The hyperfine ground state of a quantum dot with 38 nuclei

A spin 1/2, S₁, has H = Σ A S₁·I (model values, MHz) with 4 × ¹¹⁵In (I = 9/2, A = 50), 4 × ⁷⁵As (I = 3/2, A = 24), 6 × ⁷¹Ga (I = 3/2, A = 10) and 24 × ²⁷Al (I = 5/2, A = 1). Bound the lowest energy E₀.

Bounds are rounded outwards (lower ones down, upper ones up), term by term in the sums for δ. Errors come from the printed bounds.

E₀ is at least the sum of the minima of H's parts, and for spins a ≤ b a dot product lies between −a(b+1) and ab. Nucleus by nucleus, E₀ ≥ −4×50×(1/2)×(9/2 + 1) − 4×24×(1/2)×(3/2 + 1) − 6×10×(1/2)×(3/2 + 1) − 24×1×(1/2)×(5/2 + 1) = −787.

Call the groups' total spins S₂ to S₅. A star of bonds has no sign problem, so by Perron–Frobenius the ground state has each at its largest size, K = 4×9/2 = 18 for S₂, 4×3/2 = 6 for S₃, 6×3/2 = 9 for S₄ and 24×5/2 = 60 for S₅. Lieb–Mattis gives its total spin, S = |18 + 6 + 9 + 60 − 1/2| = 185/2. The collinear state gives E₀ ≤ −(1/2)×(50×18 + 24×6 + 10×9 + 1×60) = −597, and group by group E₀ ≥ −50×(1/2)×(18 + 1) − 24×(1/2)×(6 + 1) − 10×(1/2)×(9 + 1) − 1×(1/2)×(60 + 1) = −639.5.

Slice the couplings into nested layers, each with one coupling to a sum of spins S(…):
  26 S₁·S₂ ≥ −26×(1/2)×(18 + 1) = −247
  14 S₁·S(2,3) ≥ −14×(1/2)×(24 + 1) = −175
  9 S₁·S(2,3,4) ≥ −9×(1/2)×(33 + 1) = −153
  S₁·S(2,3,4,5) ≥ −1×(1/2)×(93 + 1) = −47
So E₀ ≥ −622.

For spin 1/2 and A > 0 the ground state has every group up and the central spin down, mixed with single flip-flops. Its energy is −ΣAK/2 − δ, where the secular equation reads δ = Σ A²K/(2ΣAK + 2δ − A). Here 2ΣAK = 2388 and A²K = 50²×18 = 45000, 24²×6 = 3456, 10²×9 = 900, 1²×60 = 60. The right side falls with δ, so upper and lower bounds alternate, starting from half the largest A:
  δ ≤ 25 gives δ ≥ 45000/2388 + 3456/2414 + 900/2428 + 60/2437 ≥ 18.84 + 1.43 + 0.37 + 0.02 = 20.66
  δ ≥ 20.66 gives δ ≤ 45000/2379.32 + 3456/2405.32 + 900/2419.32 + 60/2428.32 ≤ 18.92 + 1.44 + 0.38 + 0.03 = 20.77
So E₀ ≥ −(2388/4 + 20.77) = −617.77, and E₀ ≤ −617.66.

From above, couple spins of sizes a and b to c (a ⊗ b → c), step by step. In a coupled state Sᵢ acts as gᵢS(X) (projection theorem), with g = 1 at first. Joining X to Y adds the energy G times the product S(X)·S(Y), where G = Σ A gᵢgⱼ over the bonds between them:
  Align S(2,3) to 24: g = 1/4 for spin 6 and 3/4 for spin 18.
  Align S(4,5) to 69: g = 3/23 for spin 9 and 20/23 for spin 60.
  S₁ with S(2,3), 1/2 ⊗ 24 → 47/2: product (575.75 − 0.75 − 600)/2 = −12.5, G = 50×(3/4) + 24×(1/4) = 43.5, energy −543.75; g scales by (0.75 − 12.5)/575.75 = −1/49 and 50/49.
  S(1,2,3) with S(4,5), 47/2 ⊗ 69 → 185/2: product (8648.75 − 575.75 − 4830)/2 = 1621.5, G = 10×(−1/49)×(3/23) + 1×(−1/49)×(20/23) = −50/1127, energy −3525/49.
So E₀ ≤ −543.75 − 3525/49 < −615.68, with S = 185/2.

Diagonalizing 5 states certifies −617.746 ≤ E₀ ≤ −617.745 MHz. Measured from the upper end, and relative to the 20.745 that it gains below the collinear state, the errors are 816% for nuclei, 105% for groups, 21% for layers, 0.12% for δ's lower bound on E₀ and 10% for the coupled state. At total Sᶻ = 185/2, ⟨Sᶻ⟩ ≈ −0.483 for S₁, 17.984 for S₂, 5.999 for S₃, 9.000 for S₄ and 60.000 for S₅.